Barta bounds for the 2pπ level of ArH¹⁸⁺ at R = 0.4

An electron in ℝ³ has H = −½Δ − 18/r_A − 1/r_B in atomic units, with A and B fixed 0.4 apart. With ξ = (r_A+r_B)/0.4 and η = (r_B−r_A)/0.4, 2pπ is ρe^(iφ)f(ξ)g(η), in cylindrical ρ and φ, where f has no node and g has no node. We enclose its energy E without any integral.

Bounds are rounded outwards (lower ones down, upper ones up). Gaps come from the printed bounds.

The atomic ψ = ρe^(iφ)exp(−9r_A) has Hψ/ψ = −81/2 − 1/r_B, which has no floor. With both cusps, ρe^(iφ)exp(−9r_A − (1/2)r_B) has Hψ/ψ = −325/8 − (9/2)cos θ, where AB subtends θ at the electron, so −361/8 ≤ E ≤ −289/8.

For E = −(25/2)p², 2r_Ar_B(H−E) acts on fg as the sum of
X = −(ξ²−1)∂² − 4ξ∂ + p²(ξ²−1) − 7.6ξ and Y = −(1−η²)∂² + 4η∂ + p²(1−η²) − 6.8η.
X's lowest eigenvalue α and Y's lowest β grow with p and cancel at 2pπ, so α + β ≥ 0 at some p proves E ≥ −(25/2)p². By Barta's inequality they lie within the ranges of Xf/f and Yg/g for positive trial functions.

From below, take p = 1.855, t = (ξ−1)/(ξ+1) in [0,1), and f = (ξ+1)^(0.05) e^(−1.855ξ)h(t). Then Xf/f has the term (3.71×2.05 − 7.6)ξ ≥ 0.0055, and the rest is −0.2855 − 0.0525t − [t(1−t)²h″ + (2 − 9.32t − 0.1t²)h′]/h. Put h = exp(∫v dt) with v = 0.01. That makes the rest
−0.3055 + 0.0406t + 0.0012t² − 0.0001t³,
which runs from −0.3055 at t = 0 to −0.2638 at 1. Adding the ξ term's 0.0055, α ≥ −0.300.
Put g = exp(∫v dη) with v = 1.71 + 0.09η. Then Yg/g = 3.4410 − 6.8η − 3.4410η² − (1−η²)(3.0141 + 0.3078η + 0.0081η²) + 4η(1.71 + 0.09η)
= 0.4269 − 0.2678η − 0.0750η² + 0.3078η³ + 0.0081η⁴,
whose turning and end values are 0.3200 at η = −1, 0.5047 at −0.47, 0.3066 at 0.62 and 0.4000 at 1. So β ≥ 0.306, α + β ≥ 0.006, and E ≥ −(25/2)(1.855)² ≥ −43.02. Here and below, coefficients are shown rounded, but each step and value uses the exact ones.

From above, take p = 1.84, and f = (ξ+1)^(0.06) e^(−1.84ξ)h(t). Then Xf/f has the term (3.68×2.06 − 7.6)ξ ≤ −0.0192, and the rest is −0.3408 − 0.0636t − [t(1−t)²h″ + (2 − 9.24t − 0.12t²)h′]/h. Put h = exp(∫v dt) with v = 0.01. That makes the rest
−0.3608 + 0.0287t + 0.0014t² − 0.0001t³,
which runs from −0.3608 at t = 0 to −0.3308 at 1. Adding the ξ term's −0.0192, α ≤ −0.350.
Put g = exp(∫v dη) with v = 1.75 + 0.03η. Then Yg/g = 3.3856 − 6.8η − 3.3856η² − (1−η²)(3.0925 + 0.105η + 0.0009η²) + 4η(1.75 + 0.03η)
= 0.2931 + 0.095η − 0.174η² + 0.105η³ + 0.0009η⁴,
whose turning and end values are −0.0800 at η = −1, 0.3103 at 0.51, 0.3103 at 0.59 and 0.3200 at 1. So β ≤ 0.320, α + β ≤ −0.03, and E ≤ −(25/2)(1.84)² ≤ −42.32.

At p = 1.855, α's floor −0.300 becomes −0.333 without the coefficient 0.01. At p = 1.855, β's floor 0.306 becomes −6.44 without the coefficient 1.71 and −0.04 without the coefficient 0.09. Without (ξ+1)^(0.05), Xf/f would fall like −0.18ξ and give no bound.

Tuning p and the polynomials in the two exponents, of the listed degrees in t and η, gives these bounds on E. It starts from a fit to the finite-difference results below. The slack is how far the floors lie under α and β at the true p.
degrees | lower | upper | gap/(−E) | slack under α, β | time
0, 0 | −128 | −13 | 269% | 0.05, 7 | 7 ms
0, 1 | −45.2 | −42.5 | 6.3% | 0.05, 0.3 | 50 ms
1, 2 | −42.91 | −42.70 | 0.49% | 9×10⁻⁶, 0.03 | 0.1 s
1, 3 | −42.764 | −42.726 | 0.089% | 9×10⁻⁶, 0.006 | 0.1 s
2, 4 | −42.7364 | −42.7314 | 0.012% | <10⁻⁶, 0.0007 | 0.1 s
3, 6 | −42.73290 | −42.73278 | 0.00028% | <10⁻⁶, 1×10⁻⁵ | 0.2 s

Finite differences, uncertified, give E ≈ −42.7328 and α = −β ≈ −0.3271. At degree 2, the best Yg/g touches its floor at −1.00 (weight 0.09) and 0.63 (weight 0.91), the weights being the Lagrange multipliers of the search for the highest floor. As a distribution these have ⟨η⟩ = 0.48 and ⟨η²⟩ = 0.45, against the true 0.54 and 0.39.